A donor with 55 nuclei, in a field

An electron spin 1/2 has H = 2000 Sᶻ + Σ A S·I (model values, MHz) with 1 × ²⁰⁹Bi (I = 9/2, A = 50), 6 × ²⁹Si (I = 1/2, A = 40), 24 × ²⁹Si (I = 1/2, A = 30) and 24 × ²⁹Si (I = 1/2, A = 4). Bound the lowest energy E at M = Sᶻ + Σ Iᶻ = −19, 0 and 10.

Bounds are rounded outwards (lower ones down, upper ones up), and the pieces' minima and the coefficients in Hψ/ψ are rounded down. Gains and percentages come from the printed bounds.

A star of bonds has no sign problem, so by Perron–Frobenius each group's total spin K is maximal in the lowest state, K = (9/2, 3, 12, 12). Give each a piece A S·K + βSᶻ − μm, with m = Sᶻ + Kᶻ. These sum to H − μM if Σβ = 2000 + 3μ, and then E ≥ μM + the sum of their minima. Their lower Breit–Rabi levels are −A/4 − μm − ½√(A²(K+½)² + 2Aβm + β²), or AK/2 ± β/2 − μm in the stretched states m = ±(K+½). With μ = 0, β = (775, 536, 607, 82) gives E ≥ −505.736 − 331.752 − 489.139 − 65.746 = −1392.373 at every M.

Barta's bound is E ≥ min Hψ/ψ for any ψ > 0, with the off-diagonal elements made negative. View a group as 2K qubits with n up, and take ψ = Π zⁿ. To the diagonal energy, flip-flops add −Σ|A|z(2K − n)/2 with the electron up, and −Σ|A|n/(2z) with it down.

M = −19. The basis state Sᶻ = −1/2, Kᶻ = (9/2, 1, −12, −12) gives E ≤ −(2000 + 50×9/2 + 40×1 − 30×12 − 4×12)/2 = −928.5. With μ = −20 the minima are:
  A = 50, β = 536, at m = 2: −12.5 + 40 − ½√(250² + 107200 + 536²) ≥ −310.508
  A = 40, β = 406, at m = −1/2: −10 − 10 − ½√(140² − 16240 + 406²) ≥ −225.059
  A = 30, β = 964, at m = −19/2: −7.5 − 190 − ½√(375² − 549480 + 964²) ≥ −558.208
  A = 4, β = 34, at m = −25/2 (stretched): 24 − 17 − 250 ≥ −243.000
So E ≥ −310.508 − 225.059 − 558.208 − 243.000 + 380 = −956.775. With z = (4.19, 2.51, 1.16, 0.077), Hψ/ψ is at least:
  electron up, Σn = 12: −1041.746 + 129.75n₁ + 70.2n₂ + 32.4n₃ + 2.154n₄, least at (0, 0, 0, 12): −1015.898
  electron down, Σn = 13: −623.5 − 30.967n₁ − 27.969n₂ − 27.932n₃ − 27.975n₄, least at (9, 0, 0, 4): −1014.103
So E ≥ −1015.898 by Barta. Diagonalizing 845 states certifies [−948.304, −948.303], with ⟨Kᶻ⟩ ≈ (2.57, 0.01, −9.10, −11.99).

M = 0. The basis state Sᶻ = −1/2, Kᶻ = (9/2, 3, 5, −12) gives E ≤ −(2000 + 50×9/2 + 40×3 + 30×5 − 4×12)/2 = −1223.5. With μ = −13 the minima are:
  A = 50, β = 392, at m = 4: −12.5 + 52 − ½√(250² + 156800 + 392²) ≥ −265.854
  A = 40, β = 285, at m = 5/2: −10 + 32.5 − ½√(140² + 57000 + 285²) ≥ −176.136
  A = 30, β = 1240, at m = 9/2: −7.5 + 58.5 − ½√(375² + 334800 + 1240²) ≥ −658.406
  A = 4, β = 44, at m = −25/2 (stretched): 24 − 22 − 162.5 ≥ −160.500
So E ≥ −265.854 − 176.136 − 658.406 − 160.500 = −1260.896. With z = (3.6, 3.6, 3.6, 1), Hψ/ψ is at least:
  electron up, Σn = 31: −1962.5 + 115n₁ + 92n₂ + 69n₃ + 4n₄, least at (0, 0, 7, 24): −1383.5
  electron down, Σn = 32: −623.5 − 31.945n₁ − 25.556n₂ − 19.167n₃ − 4n₄, least at (9, 6, 17, 0): −1390.18
So E ≥ −1390.18 by Barta. Diagonalizing 3094 states certifies [−1244.845, −1244.844], with ⟨Kᶻ⟩ ≈ (4.17, 2.60, 5.71, −11.99).

M = 10. The basis state Sᶻ = −1/2, Kᶻ = (9/2, 3, 12, −9) gives E ≤ −(2000 + 50×9/2 + 40×3 + 30×12 − 4×9)/2 = −1334.5. With μ = −2.3 the minima are:
  A = 50, β = 704.1, at m = 4: −12.5 + 9.2 − ½√(250² + 281640 + 704.1²) ≥ −461.530
  A = 40, β = 496, at m = 5/2: −10 + 5.75 − ½√(140² + 99200 + 496²) ≥ −306.250
  A = 30, β = 538, at m = 23/2: −7.5 + 26.45 − ½√(375² + 371220 + 538²) ≥ −428.624
  A = 4, β = 255, at m = −17/2: −1 − 19.55 − ½√(50² − 17340 + 255²) ≥ −132.561
So E ≥ −461.530 − 306.250 − 428.624 − 132.561 − 23 = −1351.965. With z = (4.4, 5.2, 7.3, 61), Hψ/ψ is at least:
  electron up, Σn = 41: −6546.5 + 135n₁ + 124n₂ + 124.5n₃ + 124n₄, least at (0, 6, 11, 24): −1457
  electron down, Σn = 42: −623.5 − 30.682n₁ − 23.847n₂ − 17.055n₃ − 2.033n₄, least at (9, 6, 24, 3): −1458.139
So E ≥ −1458.139 by Barta. Diagonalizing 2100 states certifies [−1339.7102, −1339.7101], with ⟨Kᶻ⟩ ≈ (4.50, 3.00, 12.00, −9.00).

Each bound's distance from the upper end of E's enclosure, relative to that end's gain below the basis state. The last two bounds optimize a log ψ that is quadratic in the n's:
M | gain | pieces | Barta | quadratic, lower | quadratic, upper
−19 | 19.803 | 43% | 341% | −950.58 (11%) | −948.274 (0.15%)
0 | 21.344 | 75% | 681% | −1249.16 (20%) | −1244.822 (0.10%)
10 | 5.2101 | 235% | 2273% | −1347.70 (153%) | −1339.7098 (<0.01%)